Ground state of 7 particles with the inverse-cube repulsion 1/r³ on a ring torus

7 identical classical particles lie on the torus (ρ − 2)² + z² = 1 (ρ is the distance from the z axis). Each of the 21 pairs adds v = 1/r³, with r the straight-line distance. Enclose the lowest energy E₀ over all configurations.

Bounds are rounded outwards (lower ones down, upper ones up). Gaps come from the printed bounds.

The tangent in r² at r = 4.58 gives v ≥ 0.026022 − 0.00074433r² (rounded outwards). All points lie in a ball of squared radius 9, so Σ_pairs r² ≤ 441, and E₀ ≥ 0.218. A regular 7-gon at ρ = 3 has the distances 2.603, 4.691, 5.85. Unrounded, they give v = 0.05668, 0.009687, 0.004996, so E₀ ≤ 0.4996.

The best of 600 numerical descents (point group Cs), with its particles grouped by place on the meridian, and with distances and energies from the unrounded positions:
particles | ρ | z | azimuths φ (°) | nearest r | Σv within
4 | 2.7 to 2.96 | 0.27 to 0.72 | 0 103 158 261 | 2.67 to 2.71 | 0.09695
3 | 2.7 to 2.78 | −0.72 to −0.62 | 50 211 310 | 2.67 to 2.68 | 0.03340
Pairs between rows add 0.35142. The total, verified and rounded up, gives E₀ ≤ 0.4818.

Let K(x, x′) = Σ_m K_m(s, s′) cos m(φ − φ′), s being the place on the meridian. If each K_m is a positive semidefinite form in a few functions of s, then Σ_ij K, with i = j included, is a sum of squares. Subtracting it and sharing the one-body terms among the pairs gives E₀ ≥ 21 min [v − 2K(x, x′) + W(x) + W(x′)] with W = −K(x, x)/6. With functions adapted to the trial configuration above, a semidefinite program picks K at sampled positions, and the minimum is then bounded rigorously on small cells that cover all positions. Its dual, the relaxed optimum, is a pair distribution that no configuration need have. The table gives its (uncertified) particle count and mean z in zones cut midway between the rows above, omitting zones with under 0.01 and merging neighbours whose means nearly coincide. Gaps are relative to 7a|v′(a)| = 1.10, with a = 2.67 the median nearest distance.
functions for m = 0, 1, … | relaxed optimum | lower bound | gap | seconds
2 1 1 | 7 at −0.01 | 0.335 | 13% | 6.0
4 2 1 | 6.98 at ≈0, 0.02 at −0.52 | 0.335 | 13% | 5.6
6 3 2 2 1 | 4.09 at 0.4, 2.91 at −0.57 | 0.4689 | 1.2% | 6.1
6 5 5 3 2 2 1 | 3.5 at 0.66, 3.5 at −0.66 | 0.4771 | 0.43% | 9.6
10 7 7 5 5 4 3 2 1 1 | 3.5 at 0.66, 3.5 at −0.65 | 0.4778 | 0.36% | 10

A harmonic costs nothing on a thin ring where its own sum vanishes. On the trial's largest row, the unrounded angles give Σ_ij cos m(φ − φ′) = 0.23, 0.67, 3.84, 6.75, 0.55, 1.02, 15.19, 0.01, 0.72 for m = 1 to 9. Of the best kernel's gap of 0.0040 (with shares from unrounded values), 37% is the trial's Σ_ij K, led by m = 2 (23%) and m = 1 (10%). Passing from sampled positions to whole cells loses 4%, and the rest is pairs above the minimum.

In all, 0.4778 ≤ E₀ ≤ 0.4818, a gap of 0.36% against the tangent's 24%.